A strict-correlation bound on the ground state of three electrons hopping on 6 sites of a honeycomb lattice

A finite lattice model has three spin-polarized electrons, at most one per site. Along two unit vectors at 60°, the sites are A (2,0), B (2,1), C (3,1), D (0,2), E (1,2), F (3,2):

    A
     B C
  D E   F

The gate-screened pair energy 120(1/r − 1/√(r² + 9)) is rounded to w = 82, 35, 27, 15, 12 at squared distances r² = 1, 3, 4, 7, 9. A trap 8r² around B gives the rounded site energies v = A 8, B 0, C 8, D 24, E 8, F 24. With n_i counting the particles on site i, the Hamiltonian is Ĥ = T + Σ v_i n_i + W, where W is the total repulsion and T hops with amplitude −t = −20 along the bonds AB, BC, BE, CF, DE. E₀ is its lowest eigenvalue.

Bounds are rounded outwards (lower ones down, upper ones up). Gaps come from the printed numbers.

The pair energies are
   B  C  D  E  F
A 82 35 27 35 15
B    82 35 82 35
C       15 35 82
D          82 12
E             27

Upper bounds. Without hopping, the best configuration (list of occupied sites) is ADF, with repulsion 27 + 15 + 12 = 54 and site energy 56, so E₀ ≤ 110. A trial vector from diagonalizing 20 states gives E₀ ≤ 65.20, with ⟨n⟩ = A 0.82, B 0.19, C 0.37, D 0.63, E 0.36, F 0.62 (rounding makes them total 2.99). Gaps are relative to the 44.80 that hopping gains.

Lower bounds. For any potential u, Ĥ = (T + Σ (v_i + u_i) n_i) + (W − Σ u_i n_i). The first part describes free fermions, and is at least the sum of its lowest filled levels, which are rounded down here. The second is classical, and is at least its minimum over the 20 configurations.
1. Take u = 0. The filled levels sum to −33.15 − 5.55 + 1.86 = −36.84. The classical minimum is 54, at ADF. So E₀ ≥ 17.16 (gap 107%).
2. Take u = −v, which leaves bare hopping. The filled levels sum to −38.64 − 20.00 − 10.36 = −69.00. The classical minimum is 54 + 56 = 110, at ADF. So E₀ ≥ 41.00 (gap 54%).
3. Take the mean field of the trial occupations, Σ_{j≠i} w_ij ⟨n_j⟩, rounded and shifted: u = (0, 104, 50, 4, 59, 0). The filled levels sum to 3.08 + 14.21 + 19.08 = 36.37. The classical minimum is 132 − 158 = −26, at BCD (tied with BDF). So E₀ ≥ 10.37 (gap 122%).
4. Maximize over u, which is Kohn–Sham theory with the strictly correlated functional, and round: u = (16, 49, 28, 0, 28, 0). The filled levels sum to −1.95 + 9.11 + 16.70 = 23.86. The classical minimum is 77 − 44 = 33, at ACD (tied with ACE, AEF and BDF). So E₀ ≥ 56.86 (gap 19%).

Before u is rounded, mixtures of the free ground states and of the classical minima share one density, A 0.68, B 0.32, C 0.39, D 0.61, E 0.39, F 0.61 (uncertified). The determinant of the filled levels is itself a trial state, with energy at most 70.0. The gap of 8.34 has two sources: the trial vector lies 2.83 above step 4's sum of levels and 5.51 above its classical minimum. Eight of the vector's likeliest configurations are
configuration | repulsion W | Σu | W − Σu above its minimum | probability
ADF | 27 + 15 + 12 = 54 | 16 | 5 | 0.286
ACD | 35 + 27 + 15 = 77 | 44 | 0 | 0.198
AEF | 35 + 15 + 27 = 77 | 44 | 0 | 0.195
ACE | 35 + 35 + 35 = 105 | 72 | 0 | 0.118
BDF | 35 + 35 + 12 = 82 | 49 | 0 | 0.097
BCD | 82 + 35 + 15 = 132 | 77 | 22 | 0.033
BEF | 82 + 35 + 27 = 144 | 77 | 34 | 0.025
ABF | 82 + 15 + 35 = 132 | 65 | 34 | 0.011

Changing the hopping, with u optimized anew and each gap relative to that hopping's gain:
t | E₀ ≥, with u = 0 | E₀ ≥, best u | E₀ ≤ | gap
2 | 68.3 | 108.703 | 108.765 | 5.0%
5 | 62.3 | 102.94 | 103.93 | 16%
15 | 33.3 | 72.96 | 79.48 | 21%
20 | 17.1 | 56.86 | 65.20 | 19%
50 | −84.1 | −44.44 | −30.25 | 10%
200 | −600.4 | −560.77 | −541.95 | 2.9%